16 spin-½ electrons on Haldane's sphere at 2l = 10 with V₀ and V₁ repulsion, total spin 0

N = 16 spin-½ electrons share the 11 orbitals of one Landau level on a sphere, a finite shell with l = 5. That is one flux quantum below the value 2l = (3/4) N − 1 of the singlet ν = 4/3 state. With n_m the number of pairs of angular momentum 2l − m (spin triplets for odd m, singlets otherwise), and Haldane's pseudopotentials V_m as coefficients,
H = n₀ + 0.75 n₁.
Bound the lowest energy E with total spin S = 0.

Bounds are rounded outwards (lower ones down, upper ones up), and the certificate's constant down. Gaps come from the printed numbers.

The 11 numbers n_m ≥ 0 sum to 120, of which S(S + 1)/2 + 3N(N − 2)/8 = 84 are triplets. Spread evenly over the pair states they give 33.22, the mean energy of all 9,075 states with S = S_z = 0. The best S = 0 vector in 1,525 occupation states (0.4 s) gives E ≤ 30.05. Gaps to the upper bound are given as shares of the 3.17 gained below that mean.

Minimizing ⟨H⟩ over mean n_m, under conditions that every state obeys, bounds E from below. The rank-k density multipole has the square G_k = 16 + 2 Σ R_k(m) n_m ≥ 0, where the 6j symbol in R_k(m) = 11(−1)^m{5 5 10−m; 5 5 k} makes it a polynomial in x = (10 − m)(11 − m)/60 − 1: R₁ = x, R₂ = (60 x² + x − 20)/39. The spin density gives G′_k = 48 + 2 (Σ_triplet − 3 Σ_singlet) R_k n_m ≥ 0. The six holes form h_m = n_m − (5/11) w_m ≥ 0 pairs in a channel of w_m states, so n₀ ≥ 105/11, n₁ ≥ 285/11, n₂ ≥ 85/11 and so on.
The G_k with k ≤ 1 leave the bound at the trivial 0.
With G₁ and G₂ alone, the minimum 17.72 has n₀ ≈ 17.72, n₂ ≈ 18.28, n₃ ≈ 60.86 and n₉ ≈ 23.14, where R₂ ≈ 0.577, −0.446, −0.508, 0.900 and G₁ = G₂ = 0.
With G₁, …, G₃ alone, the minimum 18.83 has n₀ ≈ 18.83, n₂ ≈ 17.17, n₃ ≈ 57.88, n₇ ≈ 11.87 and n₉ ≈ 14.25, where R₃ ≈ 0.330, −0.338, 0.062, −0.047, −0.800 and G₁ = G₂ = G₃ = 0.
With G₁, …, G₆ alone, the minimum 18.99 has n₀ ≈ 18.99, n₂ ≈ 17.01, n₃ ≈ 56.17, n₅ ≈ 6.06, n₇ ≈ 3.53 and n₉ ≈ 18.24, where R₆ ≈ 0.017, 0.348, −0.368, 0.378, −0.379, 0.300 and G₁ = G₂ = G₃ = G₆ = 0.
With G₁, …, G₈ alone, the minimum 22.65 has n₀ ≈ 13.39, n₁ ≈ 12.35, n₂ ≈ 22.61, n₃ ≈ 34.61, n₅ ≈ 10.47, n₇ ≈ 20.22 and n₉ ≈ 6.34, where R₇ ≈ 0.004, −0.038, 0.164, −0.362, 0.038, 0.062, −0.067 and G₁ = G₂ = G₃ = G₆ = G₇ = 0.
Each row gives the bound, and the multipole that its minimum violates most (relative to its constant term), both from unrounded n_m.
conditions | E ≥ | gap | worst multipole | time
G_k, k ≤ 1 | 0.00 | 948% | G₂ = −99 | <1 ms
G_k, k ≤ 2 | 17.72 | 389% | G′₁ = −115 | <1 ms
G_k, k ≤ 3 | 18.83 | 354% | G′₁ = −121 | 1 ms
G_k, k ≤ 4 | 18.83 | 354% | G′₁ = −121 | 2 ms
G_k, k ≤ 5 | 18.83 | 354% | G′₁ = −121 | 2 ms
G_k, k ≤ 6 | 18.99 | 349% | G′₁ = −122 | 2 ms
G_k, k ≤ 8 | 22.65 | 233% | G′₁ = −93 | 3 ms
G_k, k ≤ 10 | 24.28 | 182% | G′₁ = −49 | 3 ms
all G_k, G′_k | 26.95 | 98% | all ≥ 0 | 7 ms
+ holes | 28.97 | 34% | all ≥ 0 | 10 ms

A rounded certificate for the full linear program subtracts
h₀ + 0.75 h₁
from H, leaving the constant 28.97727 and pair energies ≥ 0.00000. So E ≥ 0 + 28.97727 ≥ 28.97. The best trial state's excess of 1.08 over that sits, by unrounded values, in h₁ (95%) and h₀ (5%).

For cubic O, O†O + OO† has no three-body part, so it constrains the n_m too. Its positivity for O = a†a†a† (T1: 25 blocks up to 4×4, 50 ms) leaves the bound as it is. Adding O = a†a†a (T2: 31 blocks up to 11×11, 0.1 s) gives 29.26 (gap 25%). In all, 29.26 ≤ E ≤ 30.05, with the lower bound from the run with T2, whose own certificate isn't printed.

The mean n_m for m ≤ 9 at each optimum, and the structure factor from all the unrounded n_m (uncertified):
m | x | spread evenly | linear program | + T1, T2 | best trial
0 | 0.83 | 11.45 | 9.55 | 9.84 | 9.60
1 | 0.50 | 29.02 | 25.91 | 25.91 | 27.26
2 | 0.20 | 9.27 | 13.73 | 12.21 | 11.57
3 | −0.07 | 22.91 | 24.76 | 25.19 | 23.69
4 | −0.30 | 7.09 | 5.91 | 6.69 | 7.02
5 | −0.50 | 16.80 | 15.00 | 16.47 | 17.06
6 | −0.67 | 4.91 | 4.09 | 4.09 | 4.56
7 | −0.80 | 10.69 | 13.32 | 11.15 | 11.16
8 | −0.90 | 2.73 | 2.27 | 2.59 | 2.69
9 | −0.97 | 4.58 | 5.02 | 5.29 | 4.82
G_k/16 for k = 1, …, 10, linear program: 0, 0.08, 0.04, 0.65, 0.87, 0.29, 0.33, 0.46, 0.20, 0.12.
+ T1, T2: 0.00, 0.05, 0.19, 0.74, 0.57, 0.38, 0.30, 0.30, 0.29, 0.21.
Best trial: 0.01, 0.08, 0.23, 0.49, 0.49, 0.41, 0.36, 0.32, 0.28, 0.27.

The same conditions, spin by spin:
S | E ≥ | E ≤
0 | 29.26 | 30.05
1 | 29.38 | 30.11
2 | 29.72 | 30.43
3 | 30.68 | 31.11
The ground state must have S = 0, 1 or 2. A Zeeman term −B S_z forces S = 3 when B > 1.39, and can't when 0 ≤ B < 0.28.